From D towards DQG, one inequality at a time: the oxyallyl radical anion (C₃H₄O⁻) with its H1–C1–C2–C3 dihedral at 90°, (5e, 5o)

The model geometry is planar C2v, with these bond lengths in Å: C1–C2, C2–C3 1.44; C2–O 1.26; C1–H1, C3–H4 1.09; C1–H2, C3–H3 1.09. Angles: C3–C2–C1 113°, H1–C1–C2 120°, H2–C1–C2 122°. Dihedral: C3–C2–C1–H1 180°. From there the two halves turn rigidly about C1–C2, until the dihedral H1–C1–C2–C3 is 90°. H is the Coulomb Hamiltonian of 5 electrons in the 5 natural orbitals of a doublet CASSCF/6-31G solution, with 13 inner orbitals kept full. This finite model is defined by its integrals in double precision, and its lower bounds say nothing about the continuum.

Orbitals (main atomic weights):
1: σ(C1–C2); C1 2p 37%, C2 2p 33%
2: mixed; C3 2p 67%, O 2p 17%
3: C1 2p
4: π*(C2–C3, C2–O); C2 2p 48%, C3 2p 30%
5: σ*(C1–C2); C2 2p 29%, C1 2p 24%, C1 2s 22%

The determinant Φ with occupations |22100⟩ and unpaired spins up lies at −190.5996 hartree. E is H's lowest doublet eigenvalue, in millihartree (mEh) from there, and −E will be called the correlation energy. Starting from the D lower bound, how much does each short violated inequality of type Q or G buy?

Energy bounds are rounded outwards (lower ones down, upper ones up). The gaps and percentages that follow come from the printed numbers.

⟨H⟩ is linear in the one- and two-electron density matrices (the moments), so its minimum under conditions that every state obeys is a lower bound, here certified in interval arithmetic. The minimizing moments are called the optimum. With annihilators a, occupations n = a†a and their total N, ⟨B†B⟩ ≥ 0 for any linear combination B of monomials aa (D), a†a† (Q) or a†a (G). With S_z = S = 1/2, the sum rules are ⟨X(N↑ − 3)⟩ = ⟨X(N↓ − 2)⟩ = ⟨XS₊⟩ = 0 for X = 1 or a†a.

Full CI (75 doublet functions) gives a state Ψ with the leading weights |22100⟩ 0.958, |20120⟩ 0.033, |02102⟩ 0.0059, |12101⟩ 0.0019, |11111⟩ 0.00048, |00122⟩ 0.00020 and occupations 1.985, 1.933, 1.000, 0.067, 0.015. Ψ proves E ≤ −36.909 and is numerically exact, so a lower bound's gap to that is its own slack. D gives E ≥ −1143.7, a gap of 2999% of the correlation energy, and DQG gives E ≥ −38.145 (3.3%, in 0.1 s). Each step below finds a few monomials that expose a violation in the last optimum, imposes the condition on all their combinations (a small block of its matrix), and minimizes again. Progress is given as a share of the way from D to DQG. Moments are uncertified, and those of the D optimum include the occupations 2.419, 2.242, 0.023, 0.258, 0.059.

Step 1. The optimum violates G on orbitals 1 [σ(C1–C2)] and 2 [mixed]. For B = a†₁↑a₂↓, B†B = (1−n₁↑)n₂↓ = n₂↓ − n₁↑n₂↓ has the mean 0.006 in Ψ, but −1.704 in that optimum. Then E ≥ −769.9, up by 373.8, and 34% of the way.

Step 2. The optimum violates G on orbitals 1 [σ(C1–C2)] and 2 [mixed]. For B = a†₂↑a₁↓, B†B = n₁↓(1−n₂↑) = n₁↓ − n₁↓n₂↑ has the mean 0.033 in Ψ, but −1.573 in that optimum. Then E ≥ −589.5, up by 180.4, and 50% of the way.

Step 3. The optimum violates G on orbitals 1 [σ(C1–C2)], 2 [mixed] and 4 [π*(C2–C3, C2–O)]. Take B₁ = a†₂↑a₁↓ and B₂ = a†₄↑a₁↓.
rounded mean of | Ψ | after step 2
B₁†B₁ = n₁↓(1−n₂↑) = n₁↓ − n₁↓n₂↑ | 0.033 | 0.000
B₂†B₂ = n₁↓(1−n₄↑) = n₁↓ − n₁↓n₄↑ | 0.959 | −0.215
B₁†B₂ = −n₁↓a†₄↑a₂↑ | −0.002 | −1.052
The last column's −0.215 for B₂ is already impossible, and the cross term makes it worse. For B = B₁ + B₂, ⟨B†B⟩ = 0.000 − 0.215 − 2×1.052 = −2.319, against 0.988 in Ψ. Then E ≥ −516.5, up by 73.0, and 57% of the way.

Step 4. The optimum violates G on orbitals 1 [σ(C1–C2)] and 2 [mixed]. For B = a†₁↑a₂↑, B†B = (1−n₁↑)n₂↑ = n₂↑ − n₁↑n₂↑ has the mean 0.007 in Ψ, but −0.592 in that optimum. Then E ≥ −488.7, up by 27.8, and 59% of the way.

Step 5. The optimum violates Q on orbitals 1 [σ(C1–C2)] and 3 [C1 2p]. Take B₁ = a†₁↑a†₁↓ and B₂ = a†₁↓a†₃↑.
rounded mean of | Ψ | after step 4
B₁†B₁ = (1−n₁↑)(1−n₁↓) = 1 − n₁↑ − n₁↓ + n₁↑n₁↓ | 0.006 | −0.122
B₂†B₂ = (1−n₁↓)(1−n₃↑) = 1 − n₁↓ − n₃↑ + n₁↓n₃↑ | 0.001 | −0.183
B₁†B₂ = (1 − n₁↓)a†₃↑a₁↑ | 0.000 | −0.693
The last column's −0.183 for B₂ is already impossible, and the cross term makes it worse. For B = B₁ + B₂, ⟨B†B⟩ = −0.122 − 0.183 − 2×0.693 = −1.691, against 0.007 in Ψ. Then E ≥ −442.9, up by 45.8, and 63% of the way.

Step 6. The optimum violates G on orbitals 1 [σ(C1–C2)], 2 [mixed] and 3 [C1 2p]. Take B₁ = a†₃↑a₂↑ and B₂ = a†₁↑a₂↑.
rounded mean of | Ψ | after step 5
B₁†B₁ = n₂↑(1−n₃↑) = n₂↑ − n₂↑n₃↑ | 0.001 | 0.070
B₂†B₂ = (1−n₁↑)n₂↑ = n₂↑ − n₁↑n₂↑ | 0.007 | 0.000
B₁†B₂ = −n₂↑a†₁↑a₃↑ | 0.000 | 0.834
In the last column B₂ has a mean square of about zero, which by Cauchy–Schwarz leaves no room for such a cross term. For B = B₁ − B₂, ⟨B†B⟩ = 0.070 + 0.000 − 2×0.834 = −1.598, against 0.008 in Ψ. Then E ≥ −425.0, up by 17.9, and 65% of the way.

Step 7. The optimum violates G on orbitals 2 [mixed] and 3 [C1 2p]. For B = a†₂↑a₃↓, B†B = (1−n₂↑)n₃↓ = n₃↓ − n₂↑n₃↓ has the rounded mean 0.000 in Ψ, but −0.491 in that optimum. Then E ≥ −399.7, up by 25.3, and 67% of the way.

Step 8. The optimum violates G on orbitals 2 [mixed] and 3 [C1 2p]. For B = a†₃↑a₂↓, B†B = n₂↓(1−n₃↑) = n₂↓ − n₂↓n₃↑ has the mean 0.001 in Ψ, but −0.400 in that optimum. Then E ≥ −347.6, up by 52.1, and 72% of the way.

Step 9. The optimum violates Q on orbitals 1 [σ(C1–C2)] and 2 [mixed]. Take B₁ = a†₁↑a†₁↓ and B₂ = a†₂↑a†₂↓.
rounded mean of | Ψ | after step 8
B₁†B₁ = (1−n₁↑)(1−n₁↓) = 1 − n₁↑ − n₁↓ + n₁↑n₁↓ | 0.006 | 0.019
B₂†B₂ = (1−n₂↑)(1−n₂↓) = 1 − n₂↑ − n₂↓ + n₂↑n₂↓ | 0.033 | −0.049
B₁†B₂ = a₁↓a₁↑a†₂↑a†₂↓ = a†₂↑a†₂↓a₁↓a₁↑ | 0.002 | −0.429
The last column's −0.049 for B₂ is already impossible, and the cross term makes it worse. For B = B₁ + B₂, ⟨B†B⟩ = 0.019 − 0.049 − 2×0.429 = −0.888, against 0.043 in Ψ. Then E ≥ −344.6, up by 3.0, and 72% of the way.

Step 10. The optimum violates G on orbitals 1 [σ(C1–C2)], 2 [mixed] and 3 [C1 2p]. Take B₁ = a†₂↓a₃↑ and B₂ = a†₁↓a₂↑.
rounded mean of | Ψ | after step 9
B₁†B₁ = (1−n₂↓)n₃↑ = n₃↑ − n₂↓n₃↑ | 0.033 | 0.236
B₂†B₂ = (1−n₁↓)n₂↑ = n₂↑ − n₁↓n₂↑ | 0.008 | −0.109
B₁†B₂ = a†₃↑a₂↓a†₁↓a₂↑ = a†₁↓a†₃↑a₂↓a₂↑ | 0.000 | 0.414
The last column's −0.109 for B₂ is already impossible, and the cross term makes it worse. For B = B₁ − B₂, ⟨B†B⟩ = 0.236 − 0.109 − 2×0.414 = −0.701, against 0.041 in Ψ. Then E ≥ −336.8, up by 7.8, and 73% of the way.

Some later steps, taken in the same way:
step | type | the block's lowest eigenvalue | E ≥ | of the way | gap over −E
15 | G | −0.29 | −298.7 | 76% | 709%
20 | G | −0.30 | −207.4 | 85% | 462%
30 | G | −0.22 | −128.9 | 92% | 249%
40 | G | −0.38 | −109.3 | 94% | 196%

At step 10, withdrawing the block of step 1, 2, 3, 4, 5, 6, 7, 8, 9 or 10 would cost 67.7, under 0.1, 21.8, under 0.1, 19.1, 16.2, 14.6, 35.6, 2.1 or 7.8 mEh. After step 40, the whole matrices still have an eigenvalue of −0.32 in Q and −0.43 in G.